Weighted Anderson clusters for a spin-(½, 1) Heisenberg strip with two sites, one pentagon and one hexagon per cell

Each cell n ∈ ℤ has spins aₙ and bₙ of lengths ½ and 1 (ħ = 1), and

H = Σₙ [aₙ·bₙ + bₙ·aₙ₊₁ + 2 aₙ·aₙ₊₂].

Bound the ground-state energy per cell, e, by sharing each coupling among its copies in a finite cluster, equally and then optimally.

Gaps come from the printed, rounded bounds.

If the translates of K add up to H, then e is at least K's lowest level. All bounds are verified and rounded outwards. On the consecutive sites a₁, b₁, a₂, b₂, a₃ (written a₁…a₃), equal shares give

K = (1/2) (a₁·b₁ + a₂·b₂ + b₁·a₂ + b₂·a₃) + 2 a₁·a₃.

The sectors of K begin at −2.230 for total spin ½ (6 multiplets), −2.2973 for 3/2 (7), −1.061 for 5/2 (4) and 1.5 for 7/2 (1). The lowest is a root of 16λ³ + 24λ² − 28λ + 3. So e ≥ −2.298.

The lowest multiplet has ⟨a₁·b₁⟩ = −0.09 and ⟨a₂·b₂⟩ = −0.74; ⟨b₁·a₂⟩ = −0.74 and ⟨b₂·a₃⟩ = −0.09. To first order, moving part of a positive coupling to a copy with a higher mean raises the level. Optimizing and rounding gives

K = 0.6 a₁·b₁ + 0.4 a₂·b₂ + 0.4 b₁·a₂ + 0.6 b₂·a₃ + 2 a₁·a₃.

The sectors of K begin at −2.2315 for total spin ½, −2.168 for 3/2, −1.182 for 5/2 and 1.5 for 7/2. The lowest is a root of 100λ³ + 240λ² − 9λ − 104. So e ≥ −2.232. This cluster's −2.230 in the table below uses the shares before rounding.

Matrix-product states of bond dimension χ give e ≤ −1.434 (χ = 2), −1.595 (χ = 4), −1.609 (χ = 8), −1.623 (χ = 16), −1.632 (χ = 32) and −1.648 (χ = 48). For 8 of the 12 clusters tried, picked by their results, the table has the lower bound with equal shares, that level's total spin, and the bound with optimized shares. A gap is the distance to −1.648 as a fraction of |e| ≈ 1.648.

cluster | spins | states | equal shares | total spin | gap | optimized | gap | time
a₁…a₃ | 5 | 72 | −2.298 | 3/2 | 39% | −2.230 | 35% | 0.01 s
a₁…b₃ | 6 | 216 | −2.241 | 3/2 | 36% | −2.122 | 29% | 0.04 s
a₁…a₄ | 7 | 432 | −2.053 | 1 | 25% | −1.982 | 20% | 0.03 s
a₁…b₄ | 8 | 1296 | −2.028 | 1 | 23% | −1.979 | 20% | 0.3 s
a₁…a₅ | 9 | 2592 | −1.897 | ½ | 15% | −1.806 | 9.6% | 0.1 s
b₁…b₅ | 9 | 3888 | −2.024 | 0 | 23% | −1.978 | 20% | 2 s
a₁…b₅ | 10 | 7776 | −1.896 | ½ | 15% | −1.806 | 9.6% | 0.7 s
a₁…a₆ | 11 | 15552 | −1.850 | 0 | 12% | −1.763 | 7.0% | 2 s

So −1.763 ≤ e ≤ −1.648. The lower bound comes from the row a₁…a₆, whose shares are listed below. Optimized, a₁…a₅ already beats the −1.850 of eleven spins with equal shares. The cluster b₁…b₅, which cuts a₁·b₁, a₀·a₂, a₁·a₃ on the left and b₅·a₆, a₄·a₆, a₅·a₇ on the right, leaves an optimized gap of 0.330, which is 2.1 times the 0.158 of a₁…a₅, which cuts b₀·a₁, a₋₁·a₁, a₀·a₂ on the left and a₅·b₅, a₄·a₆, a₅·a₇ on the right. On a₁…a₅ optimizing gains 0.091. With the rest kept equal, reweighting aₙ·bₙ and bₙ·aₙ₊₁ alone recovers 92% of the unrounded gain; aₙ·aₙ₊₂ alone, 8%.

On a₁…a₆, the rounded shares below, listed from left to right, prove e ≥ −1.763. At the optimum, some state of the lowest level gives all copies of a term one mean. The means are uncertified.

term | copies' means at equal shares | new shares | common mean at the optimum | trial state
aₙ·bₙ | −0.77, −0.50, −0.54, −0.37, −0.62 | 0.05, 0.15, 0.38, 0.33, 0.09 | −0.519 | −0.531
bₙ·aₙ₊₁ | −0.62, −0.37, −0.54, −0.50, −0.77 | 0.09, 0.33, 0.38, 0.15, 0.05 | −0.519 | −0.531
aₙ·aₙ₊₂ | −0.36, −0.37, −0.37, −0.36 | 0.44, 0.56, 0.56, 0.44 | −0.362 | −0.293

Periodic rings have the uncertified energies per cell −1.6967 for 5 cells (inside [−1.763, −1.648]) and −1.6032 for 6 (above).

With coupling J on aₙ·aₙ₊₂, the cluster a₁…a₃ has these rounded best shares. The upper bounds use χ ≤ 16.

J | equal-share bound | shares of aₙ·bₙ | bₙ·aₙ₊₁ | e ≥ | e ≤
0.5 | −1.672 | 0.25, 0.75 | 0.75, 0.25 | −1.529 | −1.413
1 | −1.75 | 0.4, 0.6 | 0.6, 0.4 | −1.701 | −1.410
3 | −3.035 | 0.75, 0.25 | 0.25, 0.75 | −2.831 | −1.966
4 | −3.777 | 0.9, 0.1 | 0.1, 0.9 | −3.456 | −2.344